Interstitial ordering on the simple cubic lattice, with a hard core, V₃, V₄ and V₆

The infinite simple cubic lattice consists of the integer points (x, y, z), with metric R² = x² + y² + z². Each site has an occupation n = 0 or 1, and H = Σ V nᵢnⱼ, counting each pair once, with couplings labelled by symmetry class. No two particles may form a pair of class 1 or 2. The particles model guest atoms in the tetrahedral holes of an fcc metal, ignoring any lower symmetry of the host.

class | R² | example | pairs per site
1 | 1 | (0,0,0) to (1,0,0) | 3
2 | 2 | (0,0,0) to (1,1,0) | 6
3 | 3 | (0,0,0) to (1,1,1) | 4
4 | 4 | (0,0,0) to (2,0,0) | 3
6 | 6 | (0,0,0) to (2,1,1) | 12

Bound the least energy per site E₀ at each filling θ from 0 to close packing, for (V₃, V₄, V₆) = (5, −2, 3), (5, 4, −3), (12, 7, −5) and (3, 3, 1).

With spatial averages θ = ⟨n⟩ and P = ⟨nᵢnⱼ⟩, the energy per site is E = 4V₃P₃ + 3V₄P₄ + 12V₆P₆. An inequality that holds in every state of a small cluster can be averaged over all the cluster's symmetry images. That makes it a linear constraint on these moments in any configuration, periodic or not. Below, a, b, c, … are the values on a cluster's sites, in order, and brackets give the classes of their pairs. Coexisting domains of two structures attain the chord between their points (θ, E). Kanamori's method proves a chord to be E₀ by writing E minus the chord as a sum of nonnegative terms.

For (5, −2, 3), E = 20P₃ − 6P₄ + 36P₆. A search of periodic cells suggests these structures, with moments (θ, P₃, P₄, P₆):
I: the empty lattice; (0, 0, 0, 0); E = 0
II: particles only at (0,0,0), with periods (2,0,0), (0,2,0), (0,0,2) (8-site cell); (1/8, 0, 1/8, 0); E = −3/4
III: particles only at (0,0,0), with periods (1,1,1), (1,−1,1), (−1,1,1) (4-site cell); (1/4, 1/4, 1/4, 0); E = 7/2

On the pair a (0,0,0), b (2,0,0) [in class 4], L₁ = ⟨b(1−a)⟩ = θ − P₄ ≥ 0.
Chord I–II is exact, as E + 6θ = 6L₁ + 20P₃ + 36P₆ ≥ 0.
On the cube a (0,0,0), b (1,0,0), c (0,1,0), d (1,1,0), e (0,0,1), f (1,0,1), g (0,1,1), k (1,1,1) [ab, ac, ad, ae, af, ag, bc, bd, be, bf, bk, cd, ce, cg, ck, df, dg, dk, ef, eg, ek, fg, fk, gk excluded; ak, bg, cf, de in class 3], the integer N = a+b+c+d+e+f+g+k has ⟨N⟩ = 8θ and ⟨N²⟩ = 8θ + 8P₃, so (N−1)(N−2) ≥ 0 gives L₂ = 1 − 8θ + 4P₃ ≥ 0.
Chord II–III is exact, as E − (34θ − 5) = 6L₁ + 5L₂ + 36P₆ ≥ 0.
On (0,0,0), (2,0,0), (1,1,1) [ac, bc in 3; ab in 4], (a+b−c)(a+b−c−1) ≥ 0 gives L₃ = θ − 2P₃ + P₄ ≥ 0.
Also 1/4 − θ = (1/2)L₁ + (1/4)L₂ + (1/2)L₃, so III is close-packed.

So at chemical potential μ the ground state has θ = 1/8 for −6 < μ < 34. A linear program at fixed θ also bounds E₀, starting from the range that the one-site moment leaves each term alone (Fréchet's inequalities). The table gives its bound at the θ of II and III as larger clusters are admitted, and the worst gap there, relative to |E| = 7/2 of III.

θ | 1/8 | 1/4 | gap
each term alone (Fréchet) | −3/4 | −3/2 | 143%
plus L on ≤ 3 sites | −3/4 | −3/2 | 143%
plus L on ≤ 8 sites | −3/4 | 7/2 | 0

For (5, 4, −3), E = 20P₃ + 12P₄ − 36P₆. The candidates are:
I: θ = 0, E = 0
IV: particles only where 3x + 5y − z ≡ 0 mod 12 (12-site cell); (1/12, 0, 0, 1/36); E = −1
V: particles only where 4x − y − 2z ≡ 0 mod 9 (9-site cell); (1/9, 0, 0, 1/36); E = −1
VI: particles only where 3x + y + 2z ≡ 0 mod 7 (7-site cell); (1/7, 1/28, 0, 1/28); E = −4/7
III: θ = 1/4, E = 8

On a (−1,−1,−1), b (0,0,0), c (1,0,0), d (0,1,0), e (0,0,1) [bc, bd, be, cd, ce, de excluded; ab in 3; ac, ad, ae in 6], N = b+c+d+e−a has ⟨N⟩ = 3θ and ⟨N²⟩ = 5θ − 2P₃ − 6P₆, so N(N−1) ≥ 0 gives L₄ = θ − P₃ − 3P₆ ≥ 0.
Chord I–IV is exact, as E + 12θ = 12L₄ + 32P₃ + 12P₄ ≥ 0.
On a (0,0,−1), b (1,0,−1), c (0,1,−1), d (1,1,−1), e (0,−1,0), f (1,−1,0), g (−1,0,0), k (0,0,0), l (1,0,0), m (2,0,0), o (−1,1,0), p (0,1,0), r (1,1,0), s (2,1,0), t (0,2,0), u (1,2,0), v (0,0,1), w (1,0,1), β (0,1,1), γ (1,1,1), add these lines, whose means follow the arrows:
  2(a + b + c + d + v + w + β + γ) − (e + f + g + m + o + s + t + u) − 2(k + l + p + r) → 0
  3(af + ao + be + bs + cg + cu + dm + dt + ew + fv + gβ + mγ + ov + sw + tγ + uβ) − 2(ar + bp + cl + dk + kγ + lβ + pw + rv) → 32P₃
  av + bw + cβ + dγ + ep + fr + gl + km + kt + lu + or + ps → 12P₄
  −3(as + au + bo + bt + cf + cm + de + dg + eγ + fβ + gγ + mβ + ow + sv + tw + uv) − 6(aγ + bβ + cw + dv) → −72P₆
  em + eo + er + fg + fp + fs + gr + gt + ks + ku + lo + lt + mp + mu + ou + st − 2(aw + aβ + bv + bγ + cv + cγ + dw + dβ) → 0, in a further class 5, with R² = 5
Over 479 allowed states the least sum is −2, so L₅ = 1 + 16P₃ + 6P₄ − 36P₆ ≥ 0.
Chord IV–V is exact, as E + 1 = L₅ + 4P₃ + 6P₄ ≥ 0.
On a (0,0,−1), b (1,0,−1), c (0,−1,0), d (1,−1,0), e (0,0,0), f (1,0,0), g (2,0,0), k (0,1,0), l (1,1,0), m (0,0,1), o (1,0,1), add:
  g − (a + b + c + d + e + f + k + l + m + o) → −9θ
  ad + al + bc + bk + co + dm + ko + lm → 8P₃
  2(am + ck) + bo + dl − eg → 5P₄
  ao + bm + cl + dk − (ag + cg + gk + gm) → 0, in class 5
Over 45 allowed states the least sum is −1, so L₆ = 1 − 9θ + 8P₃ + 5P₄ ≥ 0.
On a (1,1,−1), b (0,0,0), c (1,0,0), d (2,0,0), e (0,1,0), f (1,1,0), g (2,1,0), k (0,2,0), l (1,2,0), m (2,2,0), o (0,0,1), p (1,0,1), r (2,0,1), s (0,1,1), t (1,1,1), u (2,1,1), v (0,2,1), w (1,2,1), β (1,1,2), add:
  4(m + r + v) + 3b + β − (a + d + k + o) − 2(g + l + p + s + u + w) − 3(c + e + f + t) → −12θ
  6am + 5(ab + rβ + vβ) + 2(cs + cu + ep + ew) + ad + ak + dt + fo + gp + gw + kt + ls + lu + oβ − 3bt − 4(fr + fv + mt) → 24P₃
  2(cl + eg) + at + bd + bk + dm + km + or + ov + pw + su − fβ → 12P₄
  −(ao + dβ + kβ) − 4(bu + bw + cv + er) − 5(ar + av + bβ + gv + lr + mp + ms) − 6mβ → −60P₆
  2(cw + eu) + au + aw + bg + bl + ck + cm + de + dl + em + gk + gs + lp + ou + ow + pv + rs − (gβ + lβ) − 4(br + bv) − 5(mr + mv) → 0, in class 5
Over 428 allowed states the least sum is −3, so L₇ = 1 − 4θ + 8P₃ + 4P₄ − 20P₆ ≥ 0.
Chord V–VI is exact, as E − ((27/2)θ − 5/2) = (7/10)L₆ + (9/5)L₇ + (13/10)P₄ ≥ 0.
On the centred octahedron a (0,0,−1), b (0,−1,0), c (−1,0,0), d (0,0,0), e (1,0,0), f (0,1,0), g (0,0,1) [ab, ac, ad, ae, af, bc, bd, be, bg, cd, cf, cg, de, df, dg, ef, eg, fg excluded; ag, bf, ce in 4], N = a+b+c+d+e+f+g has ⟨N⟩ = 7θ and ⟨N²⟩ = 7θ + 6P₄, so (N−1)(N−2) ≥ 0 gives L₈ = 1 − 7θ + 3P₄ ≥ 0.
Chord VI–III is exact, as E − (80θ − 12) = 8L₂ + 12L₄ + 4L₈ ≥ 0.
So θ = 1/12 for −12 < μ < 0, θ = 1/9 for 0 < μ < 27/2 and θ = 1/7 for 27/2 < μ < 80. At θ = 1/4 the linear program's bound, with Fréchet's inequalities always kept, drops from 8 to 6/5 without L₂ and 13/5 without L₄. No other single L matters there.

For (12, 7, −5), E = 48P₃ + 21P₄ − 60P₆. The candidates are:
I: θ = 0, E = 0
IV: θ = 1/12, E = −5/3
V: θ = 1/9, E = −5/3
VII: particles only at (0,0,0), (1,2,0), (3,2,0), (2,0,1), (0,1,2), (2,2,2), (0,3,2), (2,0,3), with periods (4,0,0), (0,4,0), (0,0,4) (64-site cell); (1/8, 0, 1/32, 1/32); E = −39/32
VI: θ = 1/7, E = −3/7
III: θ = 1/4, E = 69/4

Chord I–IV is exact, as E + 20θ = 20L₄ + 68P₃ + 21P₄ ≥ 0.
Chord IV–V is exact, as E + 5/3 = (5/3)L₅ + (64/3)P₃ + 11P₄ ≥ 0.
On a (1,0,−1), b (0,1,−1), c (1,1,−1), d (0,0,0), e (1,0,0), f (2,0,0), g (0,1,0), k (1,1,0), l (2,1,0), m (0,2,0), o (1,2,0), p (0,0,1), r (1,0,1), s (0,1,1), t (1,1,1), u (2,1,1), v (1,2,1), add:
  3p − (a + b + d + f + m + r + s + u + v) − 2(c + l + o) − 3(e + g + k + t) → −24θ
  2(al + bo + cd + cf + cm + lr + lv + os + ou) + ag + be + dt + es + eu + ft + gr + gv + mt − 3kp → 24P₃
  2(ct + eo + gl) + ar + bs + df + dm + rv + su → 12P₄
  −(as + br + du + dv + fs + mr) − 2(cp + lp + op) → −12P₆
  at + bt + em + ev + fg + gu − (ap + bp + fp + mp + pu + pv) → 0, in class 5
Over 212 allowed states the least sum is −3, so L₉ = 1 − 8θ + 8P₃ + 4P₄ − 4P₆ ≥ 0.
Chord V–VII is exact, as E − ((129/4)θ − 21/4) = (39/16)L₇ + (45/16)L₉ + 6P₃ ≥ 0.
Chord VII–VI is exact, as E − ((177/4)θ − 27/4) = (3/2)L₂ + (39/16)L₇ + (45/16)L₉ ≥ 0.
Chord VI–III is exact, as E − (165θ − 24) = 17L₂ + 20L₄ + 7L₈ ≥ 0.
So θ = 1/12 for −20 < μ < 0, θ = 1/9 for 0 < μ < 129/4, θ = 1/8 for 129/4 < μ < 177/4 and θ = 1/7 for 177/4 < μ < 165. At θ = 1/4 the linear program's bound drops from 69/4 to 3 without L₂ and 33/4 without L₄. No other single L matters there.

For (3, 3, 1), E = 12P₃ + 9P₄ + 12P₆. The candidates are:
I: θ = 0, E = 0
VIII: particles only at (0,0,0), with periods (1,0,2), (−1,2,0), (2,2,0) (12-site cell); (1/12, 0, 0, 0); E = 0
IX: particles only where 2x + 4y − z ≡ 0 mod 10 (10-site cell); (1/10, 0, 0, 1/120); E = 1/10
X: particles only at (0,0,0), with periods (2,0,0), (1,2,0), (1,0,2) (8-site cell); (1/8, 0, 1/24, 0); E = 3/8
VI: θ = 1/7, E = 6/7
XI: particles only at (0,0,0), (1,1,1), (1,1,3), with periods (2,2,0), (2,0,2), (0,2,2) (16-site cell); (3/16, 1/8, 1/8, 0); E = 21/8
III: θ = 1/4, E = 21/4

Chord I–VIII is exact, as E = 12P₃ + 9P₄ + 12P₆ ≥ 0.
On a (1,1,−1), b (0,0,0), c (1,0,0), d (2,0,0), e (0,1,0), f (1,1,0), g (2,1,0), k (0,2,0), l (1,2,0), m (0,0,1), o (1,0,1), p (2,0,1), r (0,1,1), s (1,1,1), t (2,1,1), u (0,2,1), v (1,2,1), w (1,1,2), add:
  3(a + w) − 2(d + g + k + l + p + t + u + v) − 4(b + c + e + f + m + o + r + s) → −42θ
  4(bs + cr + eo + fm) + 2(ab + ad + ak + ct + ds + ev + fp + fu + go + ks + lr + mw + pw + uw) → 44P₃
  7(cl + eg + ov + rt) + 2(bd + bk + mp + mu) − 3(as + fw) → 30P₄
  2(am + ap + au + bt + bv + bw + cu + dr + dw + ep + gm + ko + kw + lm) → 28P₆
  2(bg + bl + bp + bu + ck + cv + de + dm + et + gr + km + lo + mt + mv + ou + pr) − 3(ao + ar + cw + ew) − 5(at + av + gw + lw) → 0, in class 5
Over 278 allowed states the least sum is −4, so L₁₀ = 2 − 21θ + 22P₃ + 15P₄ + 14P₆ ≥ 0.
Chord VIII–IX is not proved: E − (6θ − 4/7) = (2/7)L₁₀ + (40/7)P₃ + (33/7)P₄ + 8P₆ ≥ 0 falls 1/14 short, at moments (2/21, 0, 0, 0) for which no structure was found.
Chord IX–X is not proved: E − (11θ − 22/21) = (11/21)L₁₀ + (10/21)P₃ + (8/7)P₄ + (14/3)P₆ ≥ 0 falls 1/21 short.
On a (0,−1,−1), b (1,−1,−1), c (0,0,−1), d (1,0,−1), e (0,−1,0), f (1,−1,0), g (−1,0,0), k (0,0,0), l (1,0,0), m (2,0,0), o (0,1,0), p (1,1,0), r (0,0,1), s (1,0,1), t (0,1,1), u (1,1,1), add:
  −2(a + b + c + d + e + f + g + m + o + p + r + s + t + u) − 4(k + l) → −36θ
  2(al + bk + ku + lt) + ag + bm + cf + de + gt + mu + os + pr → 16P₃
  2(cr + ds + eo + fp + gl + km) → 12P₄
  2(am + bg + gu + mt) + ap + as + bo + br + cu + dt + eu + ft → 16P₆
Over 138 allowed states the least sum is −4, so L₁₁ = 1 − 9θ + 4P₃ + 3P₄ + 4P₆ ≥ 0.
Chord X–VI is exact, as E − (27θ − 3) = 3L₁₁ ≥ 0.
On a (0,0,−1), b (0,−1,0), c (−1,0,0), d (0,0,0), e (1,0,0), f (0,1,0), g (0,0,1), k (1,1,1) [ab, ac, ad, ae, af, bc, bd, be, bg, cd, cf, cg, de, df, dg, ef, eg, ek, fg, fk, gk excluded; dk in 3; ag, bf, ce in 4; ak, bk, ck in 6], N = a+b+c+d+e+f+g+k has ⟨N⟩ = 8θ and ⟨N²⟩ = 8θ + 2P₃ + 6P₄ + 6P₆, so (N−1)(N−2) ≥ 0 gives L₁₂ = 1 − 8θ + P₃ + 3P₄ + 3P₆ ≥ 0.
On a cluster of 22 sites, optimized weights (not listed), checked on all 921 allowed states, give L₁₃ = 4 − 34θ + 11P₃ + 8P₄ + 13P₆ ≥ 0.
Chord VI–XI is exact, as E − ((198/5)θ − 24/5) = L₂ + (7/5)L₁₂ + (3/5)L₁₃ ≥ 0.
Chord XI–III is exact, as E − (42θ − 21/4) = (9/4)L₂ + 3L₁₂ + 3P₆ ≥ 0.
So θ = 1/7 for 27 < μ < 198/5 and θ = 3/16 for 198/5 < μ < 42. This leaves out the structures next to an unproved chord. At θ = 1/4 the linear program's bound drops from 21/4 to 99/20 without L₂. No other single L matters there.

The searches whose results were kept took 1 s, with candidate clusters and inequalities already listed.